The mixture A₄B in a three-dimensional trap, with Gaussian forces

Four bosons A of mass 1 and one particle B of mass 6 move in ℝ³, each with p²/2m + ½mx² (ħ = ω = 1). A pair at distance r has V = 2 exp(−r²) for AA and V = −8 exp(−r²) for AB. E is the ground-state energy.

Bounds, including those on the pairs' levels, are rounded outwards (lower ones down, upper ones up). The gap and percentages come from the printed numbers.

The total mass is 4 + 6 = 10. Post's identity makes H − 3/2 a sum of pair terms ½wp² + ½kr² + V, with k = mm′/10 and w = (m + m′)²/(10mm′). Bazley's projection certifies their levels.
pair | number | k | w | √(wk) | first order | level ≥
AA | 6 | 1/10 | 2/5 | 0.2000 | 0.3000 + 0.3849 | 0.4837
AB | 4 | 3/5 | 49/60 | 0.7000 | 1.0500 − 2.5084 | −3.2409
So E ≥ 1.5 + 6 × 0.4837 − 4 × 3.2409 = −8.5614.

The internal kinetic energy of A₄ can be reshared, since any normalized mix of pᵢ − P/N, pⱼ − P′/N′ and two species' relative momentum is conjugate to r, with P and P′ their total momenta. A share s from N bosons of total mass M gives like pairs w = 4s/M, and n unlike pairs √w = Σ√(s(N − 1)²/Mn) + √((M + M′)²/10MM′n). A gives 0.037 (was 2/5) to AA and 0.963 (was 3/5) to AB (0.26 s to optimize).
pair | w, rounded down | √(wk) | first order | level ≥
AA | 0.037 × 1 ≥ 0.037000 | 0.06083 | 0.0912 + 0.9806 | 0.3143
AB | [√(0.963 × 9/16) + √(5/48)]² ≥ 1.1209 | 0.82009 | 1.2301 − 2.1971 | −2.5830
Now E ≥ 1.5 + 6 × 0.3143 − 4 × 2.5830 = −6.9462.

From above take exp(−½Σar²), with a = 0.00863 for AA and 1.95 for AB. A pair has ⟨r²⟩ = (3/2)R and ⟨exp(−r²)⟩ = (1 + R)^(−3/2), where R is its resistance in a network of conductances a. Modes within A have stiffness 4 × 0.00863 + 1 × 1.95 = 1.98452. Energies are rounded up.
pair | R | (3/4)a(1/m + 1/m′) | (3/4)kR | ⟨V⟩ | all such pairs
AA | 2/1.98452 ≈ 1.0078 | 0.0130 | 0.0756 | 0.7030 | 4.7496
AB | (3/4)/1.98452 + 1/7.800 ≈ 0.50613 | 1.7063 | 0.2278 | −4.3280 | −9.5756
With the centre of mass, E ≤ −3.3260.

So −6.9462 ≤ E ≤ −3.3260. The gap 3.6202 is 17% of the trial state's Σ|⟨V⟩| = 21.5, and resharing closed 31% of Post's. Gaussians of the unrounded widths overshoot the reshared levels by totals of 2.9510 for AA and 0.5751 for AB, leaving 0.0941 for the trial state's extra kinetic energy and rounding. Attraction wins, as E is below the free 7.5. Without the trap this state has internal energy −6.190 or less, so some of the atoms bind by themselves.

Changing only AB gives:
V for AB | A's share to AB | Post | reshared | upper
8 exp(−r²) | 0.59 | 12.916 | 12.917 | 15.084
−4 exp(−r²) | 0.92 | 1.401 | 2.094 | 4.260
−16 exp(−r²) | 0.984 | −31.739 | −28.575 | −23.310